A band-filling lower bound for the infinite-U Hubbard model on the face-centred cubic lattice at n = 5/6

Spin-½ electrons move on an infinite three-dimensional lattice, and the operators c are projected so that no site is doubly occupied. The bond vectors, in the lattice basis, are (1,0,0), (0,1,0), (0,0,1), (1,0,−1), (1,−1,0), (0,1,−1). Each site has twelve bonds.

  H = −Σ_bonds t T_ij,

with T_ij = Σ_σ (c†_iσ c_jσ + h.c.) and n_i = n_i↑ + n_i↓. Here t = 1. There are n = 5/6 electrons per site, and e is the ground-state energy per site. How well does Pauli's principle for the projected operators bound e?

Bounds are rounded outwards (lower ones down, upper ones up), and a tiny safety margin can shift even round values. Gaps and percentages come from the printed numbers.

All sites are equivalent, so a ground state averaged over lattice symmetries and spin rotations has ⟨n_iσ⟩ = 5/12. The projected operators obey {c_iσ, c†_jσ} = δ_ij (1 − n_i,−σ), so a level ε of the hopping matrix holds at most 7/12 of an electron of each spin. For any μ,
  e ≥ (5/6)μ + 2 avg f(ε), with f = min(0, τ) and τ = (7/12)(ε − μ),
where avg is the mean over the levels.

The band is ε = −2 cos k₁ − 2 cos k₂ − 2 cos k₃ − 2 cos(k₁ − k₃) − 2 cos(k₁ − k₂) − 2 cos(k₂ − k₃). Let w sum the products of t over the walks of j steps from the origin to each site. By j:
    1: 1 on (−1,0,0), (−1,0,1), (−1,1,0), (0,−1,0), (0,−1,1), (0,0,−1), (0,0,1), (0,1,−1), (0,1,0), (1,−1,0), (1,0,−1), (1,0,0). Σw² = 12.
    2: 12 on (0,0,0); 4 on 18 sites; 2 on 24 sites; 1 on 12 sites. Σw² = 540.
    3: 48 on (0,0,0); 45 on 12 sites; 24 on 6 sites; 18 on 24 sites; 12 on 12 sites; 9 on 24 sites; 6 on 8 sites; 3 on 48 sites; 1 on 12 sites. Σw² = 42240.
    4: 540 on (0,0,0); 360 on 12 sites; 288 on 6 sites; 204 on 24 sites; 148 on 12 sites; 96 on 24 sites; 72 on 8 sites; 52 on 48 sites; 36 on 6 sites; 24 on 36 sites; 16 on 24 sites; 12 on 24 sites; 6 on 24 sites; 4 on 48 sites; 1 on 12 sites. Σw² = 4038300.
    5: 4320 on (0,0,0); 3520 on 12 sites; 2640 on 6 sites; 2080 on 24 sites; 1600 on 12 sites; 1240 on 24 sites; 960 on 8 sites; 710 on 48 sites; 480 on 6 sites; 405 on 12 sites; 370 on 24 sites; 280 on 24 sites; 220 on 24 sites; 160 on 24 sites; 115 on 48 sites; 100 on 24 sites; 50 on 48 sites; 40 on 12 sites; 30 on 24 sites; 25 on 24 sites; 20 on 24 sites; 10 on 48 sites; 5 on 48 sites; 1 on 12 sites. Σw² = 423550512.
The moment M_j = avg ε^j is (−1)^j w at the start, and M_2j = Σw². These and longer walks give M_1 = 0, M_2 = 12, M_3 = −48, M_4 = 540, M_5 = −4320, M_6 = 42240, M_7 = −403200 and M_8 = 4038300.

A site's |t| add up to 12, so x = ε/12 lies in [−1, 1], and any polynomial p(x) ≤ f there gives a bound. It suffices that p ≤ 0 and p ≤ τ, which exact root isolation confirms. The mean of x^j is M_j/12^j.
  μ = 1.7: τ = (7/12)ε − 119/120, p = −5.438x² + 5.041x − 1.169, and 17/12 + 2(−1.169 − 5.438 × 1/12) gives e ≥ −1.8277.
  μ = 2.3: τ = (7/12)ε − 161/120, p = −9.246x⁴ − 12.016x³ − 3.937x² + 6.979x − 1.342, and 23/12 + 2(−1.342 − 3.937 × 1/12 − 12.016 × (−1/36) − 9.246 × 5/192) gives e ≥ −1.2376.
  μ = 2.5: τ = (7/12)ε − 35/24, p = −18.131x⁶ − 41.31x⁵ − 32.506x⁴ − 9.711x³ − 0.526x² + 7.127x − 1.462, and 25/12 + 2(−1.462 − 0.526 × 1/12 − 9.711 × (−1/36) − 32.506 × 5/192 − 41.31 × (−5/288) − 18.131 × 55/3888) gives e ≥ −1.1605.
For the last, with each entry rounded from its exact value:
ε | τ | f | p
−12 | −8.458 | −8.458 | −8.731
−9 | −6.708 | −6.708 | −6.715
−6 | −4.958 | −4.958 | −4.967
−3 | −3.208 | −3.208 | −3.216
0 | −1.458 | −1.458 | −1.462
3 | 0.292 | 0 | −0.037
6 | 2.042 | 0 | −2.850
9 | 3.792 | 0 | −23.825
12 | 5.542 | 0 | −96.519

Upper bounds come from trial states. Uncorrelated sites, filled at random, have energy 0. A Fermi sea with one fixed spin direction on each site (a net spin of 0.42 per site) gives e ≤ −0.6047. Separate rods holding 13/24 of the bonds, in matrix-product states of bond dimension 120, give e ≤ −0.6021. A gap is the distance from a lower bound to −0.6047, relative to the energy 0.6047 gained over the uncorrelated sites.

Higher degrees use longer walks:
highest degree allowed | μ | lower bound | gap | seconds
2 | 1.7 | −1.8277 | 202% | 0.1
4 | 2.3 | −1.2376 | 105% | <0.1
6 | 2.5 | −1.1605 | 92% | 0.1
8 | 2.67 | −1.1516 | 90% | 0.1
12 | 2.69 | −1.1450 | 89% | 0.3
16 | 2.48 | −1.1313 | 87% | 0.3
24 | 2.47 | −1.1151 | 84% | 0.5

Without the projection, the degree-24 bound on the free band is −2.7527, a gap of 355%. The table's last row closes 76% of that.

Anderson's bound instead spreads one cell of H − μN over equivalent terms of an operator h on the sites 011 012 021 101 110 111, numbered from 1, and takes its lowest level over all particle numbers. Sites are named by position, so 100 is the site at (1,0,0). The best weights, at μ = 7.92, round to
  h = −4.17(T_12 + T_13 + T_14 + T_15 + T_26 + T_36 + T_46 + T_56)/8 − 0.95 T_16 − 0.88(T_23 + T_45)/2 − 4.02(n_1 + n_6)/2 − 3.9(n_2 + n_3 + n_4 + n_5)/4.
With 0, 1, 2, … electrons the lowest levels are about 0.00, −3.85, −6.24, −7.31, −7.926, −7.933, −7.920. The proved minimum gives e ≥ −7.9333 + 7.92 × 5/6 = −1.3333. A separate certificate, not shown, has less rounded coefficients, and its own minimum over all particle numbers gives −1.3314.
Below, n varies, and new upper bounds are from mean-field states.
n | no projection | degree 24 | cluster | upper bound
1/8 | −1.1015 | −1.0858 | −1.5001 | −0.8936
1/4 | −1.8040 | −1.7109 | −2.6206 | −1.2605
1/2 | −2.5480 | −2.0493 | −3.0565 | −1.3067
3/4 | −2.7601 | −1.4960 | −1.9772 | −0.8501
5/6 | −2.7527 | −1.1151 | −1.3314 | −0.6047
7/8 | −2.7370 | −0.8863 | −0.9985 | −0.4667
The cluster never beats the degree-24 bound here.

Result: −1.1151 ≤ e ≤ −0.6047, a gap of 84%. The lower bound comes from band filling at degree 24, by a separate certificate that is not shown.